Weighted clusters for the mixed-spin (1/2, 1) Heisenberg model on a bond-depleted simple cubic lattice, J = (1, 0.5, 0.5, 0.3)

Spins 1/2 (A and C sites) and 1 (B sites) sit on an infinite simple cubic lattice with 1/3 of its bonds removed. Its 3D cell has four sites (A, B, C1, C2), and C1(0,1,1) is C1 shifted by (0,1,1) cells. Each cell's eight bonds form four symmetry classes:
class 1, J₁ = 1: A–C1(0,1,1), A–C2(−1,1,0) (making three-site paths)
class 2, J₂ = 0.5: B–C1, B–C2 (making three-site paths)
class 3, J₃ = 0.5: A–C1, A–C2 (making three-site paths)
class 4, J₄ = 0.3: A–B(0,1,0), A–B(−1,1,1) (making chains)
H = Σ J Sᵢ·Sⱼ counts each bond once, with ħ = 1. Bound the ground-state energy per site, e.

Bounds are rounded outwards (lower ones down, upper ones up). Unless stated otherwise, gaps and percentages come from the printed numbers.

Let c₁, c₂, c₃, c₄ be the means of ⟨S·S⟩ over each class. Then e = 0.5 c₁ + 0.25 c₂ + 0.25 c₃ + 0.15 c₄. Adding angular momenta shows 2c₁ + c₄ ≥ −3/2 on a three-arm star (A, C1(0,1,1), C2(−1,1,0), B(0,1,0)), c₁ + c₂ + c₃ ≥ −3/2 on a three-arm star (C1, A, A(0,−1,−1), B) and 2c₁ + 2c₄ ≥ −2 on a four-arm star (A, C1(0,1,1), C2(−1,1,0), B(0,1,0), B(−1,1,1)). Multiplying by 0.1, 0.25 and 0.025 and summing gives e ≥ −0.5750.

Any state bounds e from above. These repeat a unit along the given cell vectors, perhaps with commuting or disjoint gates on top, so that interval arithmetic can evaluate them on the infinite lattice.
optimized unit | repeated by | e ≤
eight unentangled spins | (1,0,−1) (1,−1,0) (0,1,1) | −0.3875 + 10⁻⁶
eight spins with 16 commuting gates exp(−iθSᶻSᶻ), one a bond, in local axes | (1,0,−1) (1,−1,0) (0,1,1) | −0.4847
two 8-site clusters | (1,1,0) (1,−1,0) (1,−1,−2) | −0.4665
one 8-site cluster joined by two 4-site gates | (1,0,−1) (1,−1,0) (0,1,1) | −0.4900

For Anderson's cluster bound, spread one cell's total couplings, 2 for c₁, 1 for c₂, 1 for c₃ and 0.6 for c₄, over the matching terms in a cluster, to make an operator W. Averaged over its symmetry copies, ⟨W⟩ = 4e in the ground state, so e ≥ λ/4 for its lowest eigenvalue λ. The weights can be tuned, and other terms added with weights that cancel over equivalent places, since neither changes that average. These are five of 38 clusters tried with tuned weights, each the best trade-off of bound and simplicity in its size range, except IV, picked as a weaker contrast:
I, a class-4 bond with six of its eight neighbours: A, B(0,1,0), C1, C2, C1(0,1,0), C2(0,1,0), C1(0,1,1), C2(−1,1,0)
II, a class-4 bond with six of its eight neighbours and two further sites: A, B(0,1,0), C1, C2, C1(0,1,0), C2(0,1,0), C1(0,1,1), C2(−1,1,0), A(1,0,0), A(0,0,−1)
III, a class-4 bond with its eight neighbours and two further sites: A, B(0,1,0), A(1,0,−1), B(−1,1,1), C1, C2, C1(0,1,0), C2(0,1,0), C1(0,1,1), C2(−1,1,0), A(1,0,0), A(0,0,−1)
IV, B with its four neighbours and eight further sites: B, A(0,−1,0), A(1,−1,−1), C1, C2, C1(0,−1,0), C2(0,−1,0), C1(1,−1,−1), C2(1,−1,−1), C1(1,0,0), C1(0,0,1), C2(−1,0,0), C2(0,0,−1)
V, a class-4 bond with its eight neighbours and four further sites: A, B(0,1,0), A(1,0,−1), B(−1,1,1), C1, C2, C1(0,1,0), C2(0,1,0), A(0,1,0), C1(0,1,1), C2(−1,1,0), A(−1,0,1), A(1,0,0), A(0,0,−1)

The table has certified lower bounds on e, with the number of free weights in brackets. The gap is from a row's best bound to the best trial state's energy, relative to that energy's magnitude, 0.4900.
cluster | sites | bonds by class | equal weights | tuned weights | added pair terms | added four-site terms | gap | seconds
I | 8 | 2+2+2+1 | −0.5759 | none free | −0.5759 (1) | none free | 18% | <0.1
II | 10 | 4+2+2+1 | −0.5575 | −0.5495 (1) | −0.5460 (3) | none free | 11% | 0.2
III | 12 | 4+2+2+3 | −0.5631 | −0.5444 (3) | −0.5344 (9) | not run | 9.1% | 1
IV | 13 | 4+2+4+2 | −0.5701 | none free | −0.5691 (2) | not run | 16% | 0.7
V | 14 | 4+2+4+4 | −0.5619 | −0.5353 (5) | −0.5265 (17) | not run | 7.4% | 14
On V, tuned weights close 37% of the gap from −0.5619 and added pair terms 12%. The 12 sites of III beat the 13 of IV by 0.0347.

Number the sites of V from 1 to 14. Each row's terms share its weight evenly.
for | terms | equal weight | mean in a ground state of that W | tuned weight
c₁ | 1–10, 1–11 | 1 | −0.431 | 1.2
c₁ | 7–14, 8–13 | 1 | −0.453 | 0.8
c₂ | 2–7, 2–8 | 1 | −0.717 | 1
c₃ | 1–5, 1–6 | 0.5 | −0.274 | 0.6
c₃ | 7–9, 8–9 | 0.5 | −0.280 | 0.4
c₄ | 1–2 | 0.15 | −0.321 | 0.4
c₄ | 1–4 | 0.15 | −0.387 | 0.2
c₄ | 2–3 | 0.15 | −0.775 | 0
c₄ | 4–12 | 0.15 | −0.981 | 0
Equal weights let c₄ be −0.981 on 4–12 but −0.321 on the equivalent 1–2. Tuning gives these two terms the weights 0 and 0.40, and both means become −0.486 in a mixture of the tuned W's lowest states. For total Sᶻ = 3, 4, 5, 6, 7, W's lowest levels are −2.1414, −2.1414, −2.1414, −1.3572, −0.2137, and no other sector goes below the least of them. With these rounded weights, interval Cholesky factorization proves W ≥ −2.1415, so e ≥ −0.5354. The table's −0.5353 comes from a separate certificate, with the weights tuned to seven decimals.

That optimum still tells apart operators that the lattice makes equivalent. Added terms equalize the sets (a), (b) and (c) in turn, each the best of up to four tried, using three of the twelve further free weights.
set | added terms | mean just before its turn | weight
(a) | S·S on 2–5, 2–6 | 0.390 | −0.08
(a) | S·S on 4–5, 4–6 | 0.499 | 0.08
(b) | S·S on 1–9 | −0.187 | 0.03
(b) | S·S on 3–9 | −0.294 | −0.03
(c) | S·S on 2–10, 2–11 | 0.397 | −0.12
(c) | S·S on 4–10, 4–11 | 0.444 | 0.12
The nine earlier weights are now 1.23, 0.77, 1, 0.61, 0.39, 0.3, 0.28, 0.02, 0. With this rounding, W ≥ −2.1253, so e ≥ −0.5314, a gain of 0.004. With unrounded weights, the three steps bring 73%, 9% and 18% of the gain. The table's −0.5265 comes from a separate certificate, with all 17 free weights tuned to seven decimals.

The best lower bound is the table's entry for V with added pair terms, whose certificate isn't printed. So −0.5265 ≤ e ≤ −0.4900, which is 0.1025 to 0.1390 below the unentangled state's −0.3875. Quantum Monte Carlo on 864 sites at temperature 1/20 gives an uncertified −0.4966 ± 0.0001, 82% of the way from the lower bound to the upper.
uncertified mean | optimum of cluster V | best trial state | difference × coefficient in e
c₁ | −0.3963 | −0.3728 | 0.0118
c₂ | −0.7635 | −0.7165 | 0.0118
c₃ | −0.2666 | −0.2463 | 0.0051
c₄ | −0.4720 | −0.4198 | 0.0078
The last column adds up to 0.0365, which is cluster V's gap.

Retuning cluster III, without added terms, at other values of J₄ gives these bounds, beside its uncertified means:
J₄ | e ≥ | c₁ | c₂ | c₃ | c₄
−0.3 | −0.5443 | −0.40 | −0.81 | −0.34 | 0.38
−0.1 | −0.5086 | −0.40 | −0.82 | −0.35 | 0.33
0.1 | −0.5056 | −0.39 | −0.82 | −0.34 | −0.32
0.5 | −0.5927 | −0.37 | −0.82 | −0.30 | −0.52
0.7 | −0.6469 | −0.35 | −0.81 | −0.28 | −0.57
1.1 | −0.7675 | −0.32 | −0.78 | −0.26 | −0.63
Used as a trial state at another J₄, the original ground state has energy e + (0.5 c₄)(J₄ − 0.3), which can't be below that row's bound. Since e ≤ −0.4900, J₄ = 1.1 gives c₄ ≥ (−0.7675 + 0.4900)/0.4 ≥ −0.694 and J₄ = −0.1 gives c₄ ≤ (−0.5086 + 0.4900)/(−0.2) ≤ 0.093.